Bounds on ground-state correlations in the Hubbard model on a chain with four-rings, 8-rings and six sites per cell at n = 1

Spin-½ electrons move on an infinite one-dimensional lattice with sites A, B, C, D, E and F in each cell. Each cell's bonds, with the far end's cell offset in brackets, are of two types:
  α: A–C, A–D, B–C, B–D
  β: C–E, D–F, D–F(1), E–C(1)
Coordination numbers are 2 for A, B, E and F, and 4 for C and D.

  H = −Σ_bonds t T_ij + Σ_sites (U/2) q_i²,

with T_ij = Σ_σ (c†_iσ c_jσ + h.c.) and q_i = n_i − 1. Here t = 1 and U = 8. There is n = 1 electron per site, and e is the ground-state energy per site. What can be proved about ⟨q(E0)²⟩ and ⟨T(C0,E0)⟩ and about other local means, in any ground state averaged over the translations and point symmetries of H? Sites are named by position, so B1 is site B of cell 1.

Bounds and proved ranges are rounded outwards (lower ends down, upper ends up), and a tiny safety margin can shift even round values. Percentages and ratios come from the printed numbers.

Averaging also over spin rotations and the particle–hole symmetry changes none of the means bounded here. The state's expectation values (moments) have the given density, and obey four more kinds of constraint. Minimizing and maximizing a mean over all symmetric moments that do so is a semidefinite program, whose dual certifies the range.

Positivity: ⟨O†O⟩ ≥ 0 for every O on one bond, and for all linear combinations of the following. Operators are taken from windows: those of radius 0 to 5, counted in bonds, around the sites C0 E0 hold 2, 6, 11, 18, 24 and 30 sites. The largest supplies c_i; b_i. That of radius 2 supplies S_i; {n_i, n_i²}; c_i c_i; c†_i c_j; c_i c_j; q_i c_j; S_i c_j; c†_i c_j c_j. Here a pair i, j is a bond; b_iσ = (2n_i,−σ − 1)c_iσ; S is the spin. Adjoints and all spin components are included. These involve 834 moments and give e ≥ −0.4186.

Energy: a ground state lies below every trial state. Uncorrelated sites, filled at random so as to minimize just the on-site terms, have energy 0. A Hartree–Fock state (local spins up to 0.47, a net spin of 0.17 per site) gives e ≤ −0.3207. Matrix-product states of bond dimension 16, 40 and 100 give e ≤ −0.3741, −0.3762 and −0.3766, the last with Sᶻ = 1 per cell. So the moments' energy is held below −0.3766.

Stationarity: ⟨[H, O]⟩ = 0 for every number-conserving O. A search among O of low degree gave 36 independent equations with no new moments, raising the bound to −0.4153. Of four simple examples, the three most violated without stationarity follow. We write P_ij = c†_i↑ c†_i↓ c_j↓ c_j↑ + h.c., X_ij = Σ_σ (c†_iσ c_jσ + h.c.)(n_i,−σ − ½), Y_ij = Σ_σ (c†_iσ c_jσ + h.c.)(n_i,−σ − n_j,−σ)², S_ij = ½ c†_i σ c_j + h.c. (σ being the Pauli matrices) and R_kij = c†_k↑ c†_k↓ (c_i↓ c_j↑ + c_j↓ c_i↑) + h.c.
O = Σ_σ (n_i,−σ − ½) c†_iσ c_jσ − h.c., with i = E1, j = C1, gives after merging equivalent terms
  −1 + 2⟨q(E1)²⟩ + 2⟨X(E1,A1)⟩ − ⟨q(C1) q(E1)⟩ + 4⟨S(C1)·S(E1)⟩ + 2⟨P(C1,E1)⟩ + 4⟨Y(C1,E1)⟩ + ⟨X(E0,E1)⟩ − 0.5⟨q(E1) T(C1,C2)⟩ + 2⟨S(E1)·S(C1,C2)⟩ + ⟨R(E1,C1,C2)⟩ = 0.
From the best trial state's unrounded means these terms are about −1.0000, 0.1325, 0.0508, 0.0290, −1.2334, 0.0580, 1.9708, 0.0276, 0.0289, −0.1226 and 0.0578, with sum −0.0006. Without stationarity, the moments found at the lowest and highest ⟨q(E0)²⟩ make it −1.13 and 1.11.
O = Σ_σ (n_i,−σ − ½) c†_iσ c_jσ − h.c., with i = C1, j = E1, gives after merging equivalent terms
  −1 + 2⟨q(C1)²⟩ − ⟨q(C1) q(E1)⟩ + 4⟨S(C1)·S(E1)⟩ + 2⟨P(C1,E1)⟩ + 4⟨Y(C1,E1)⟩ + ⟨X(C1,C2)⟩ − ⟨q(C1) T(A1,E1)⟩ + 4⟨S(C1)·S(A1,E1)⟩ + 2⟨R(C1,A1,E1)⟩ − 0.5⟨q(C1) T(E0,E1)⟩ + 2⟨S(C1)·S(E0,E1)⟩ + ⟨R(C1,E0,E1)⟩ = 0.
From the best trial state's unrounded means these terms are about −1.00, 0.23, 0.03, −1.23, 0.06, 1.97, 0.02, 0.06, −0.22, 0.11, 0.03, −0.12 and 0.06, which cancel to two decimals. Without stationarity, the moments found at the lowest and highest ⟨q(E0)²⟩ make it −1.04 and 0.57.
O = Σ_σ (n_i,−σ − ½) c†_iσ c_jσ − h.c., with i = C0, j = A0, gives after merging equivalent terms
  −1 + 2⟨q(C0)²⟩ − ⟨q(A0) q(C0)⟩ + 4⟨S(A0)·S(C0)⟩ + 2⟨P(A0,C0)⟩ + 4⟨Y(A0,C0)⟩ + ⟨X(C0,D0)⟩ − 0.5⟨q(C0) T(A0,B0)⟩ + 2⟨S(C0)·S(A0,B0)⟩ + ⟨R(C0,A0,B0)⟩ − ⟨q(C0) T(A0,E0)⟩ + 4⟨S(C0)·S(A0,E0)⟩ + 2⟨R(C0,A0,E0)⟩ = 0.
From the best trial state's unrounded means these terms are about −1.00, 0.23, 0.03, −1.22, 0.05, 1.87, 0.04, 0.03, −0.03, 0.05, 0.06, −0.22 and 0.11, which cancel to two decimals. Without stationarity, the moments found at the lowest and highest ⟨q(E0)²⟩ make it −0.11 and −0.17.

Stability: the state is a ground state of H − μN for some chemical potential μ, so ⟨O†[H − μN, O]⟩ ≥ 0. This is imposed for linear combinations of one-site operators from the window of radius 2. Particle–hole symmetry allows μ = 0, so they may add or remove particles. For Hermitian O it is the sum rule ⟨[O, [H, O]]⟩ ≥ 0:
  O = q(E0) gives 2⟨T(C0,E0)⟩ ≥ 0.

The table has the proved ranges as constraints are added, and then as some are weakened again.
constraints | ⟨q(E0)²⟩ | ⟨T(C0,E0)⟩ | seconds
single bonds and energy | 0.000 to 0.696 | −0.255 to 2.000 | <0.1
positivity and energy | 0.023 to 0.154 | 0.332 to 0.856 | 3
+ stationarity | 0.045 to 0.114 | 0.414 to 0.743 | 4
+ stability | 0.045 to 0.114 | 0.414 to 0.743 | 4
all four, with the mean-field ceiling −0.3207 | 0.027 to 0.151 | 0.254 to 0.817 | 3
no energy ceiling | 0.000 to 0.174 | −0.001 to 0.885 | 4
no energy ceiling and no stability | 0.000 to 1.000 | −1.048 to 1.048 | 3
For ⟨q(E0)²⟩, stationarity narrows the range by 47%. With no ceiling it is 2.5 times as wide, and there stability cuts 83% of the range. For ⟨T(C0,E0)⟩, stationarity narrows the range by 37%. With no ceiling it is 2.7 times as wide, and there stability cuts 58% of the range.

With all constraints, the proved ranges are these, beside uncertified values.
mean | bonds apart | proved range | best trial state | mean field
⟨q(E0)²⟩ | 0 | 0.045 to 0.114 | 0.066 | 0.058
⟨q(C0)²⟩ | 0 | 0.102 to 0.180 | 0.117 | 0.109
⟨q(A0)²⟩ | 0 | 0.039 to 0.104 | 0.060 | 0.055
⟨T(C0,E0)⟩ | 1 | 0.414 to 0.743 | 0.543 | 0.470
⟨T(A0,C0)⟩ | 1 | 0.355 to 0.660 | 0.508 | 0.455
⟨S(C0)·S(E0)⟩ | 1 | −0.435 to −0.141 | −0.308 | −0.229
⟨S(A0)·S(C0)⟩ | 1 | −0.432 to −0.088 | −0.305 | −0.228
⟨S(A0)·S(B0)⟩ | 2 | −0.439 to 0.250 | 0.221 | 0.223
⟨S(C0)·S(D0)⟩ | 2 | −0.472 to 0.250 | 0.144 | 0.196
⟨q(C0) q(E0)⟩ | 1 | −0.057 to −0.010 | −0.029 | −0.028
⟨q(A0) q(C0)⟩ | 1 | −0.051 to −0.006 | −0.026 | −0.026
⟨q(C0) q(C1)⟩ | 2 | −0.058 to 0.053 | −0.001 | −0.0003
⟨q(E0) q(E1)⟩ | 2 | −0.045 to 0.041 | −0.001 | −0.0004
⟨q(A0) q(E0)⟩ | 2 | −0.024 to 0.020 | −0.001 | −0.0004
⟨P(C0,E0)⟩ | 1 | 0.013 to 0.052 | 0.029 | 0.028
⟨P(A0,C0)⟩ | 1 | 0.009 to 0.047 | 0.026 | 0.026

The sign of the spin correlation is antiferromagnetic for ⟨S(C0)·S(E0)⟩ and ⟨S(A0)·S(C0)⟩, and left open for ⟨S(A0)·S(B0)⟩ and ⟨S(C0)·S(D0)⟩. The ranges exclude none of the mean-field values. The energy itself is known to 10% of the 0.3766 gained over the uncorrelated sites: −0.4153 ≤ e ≤ −0.3766.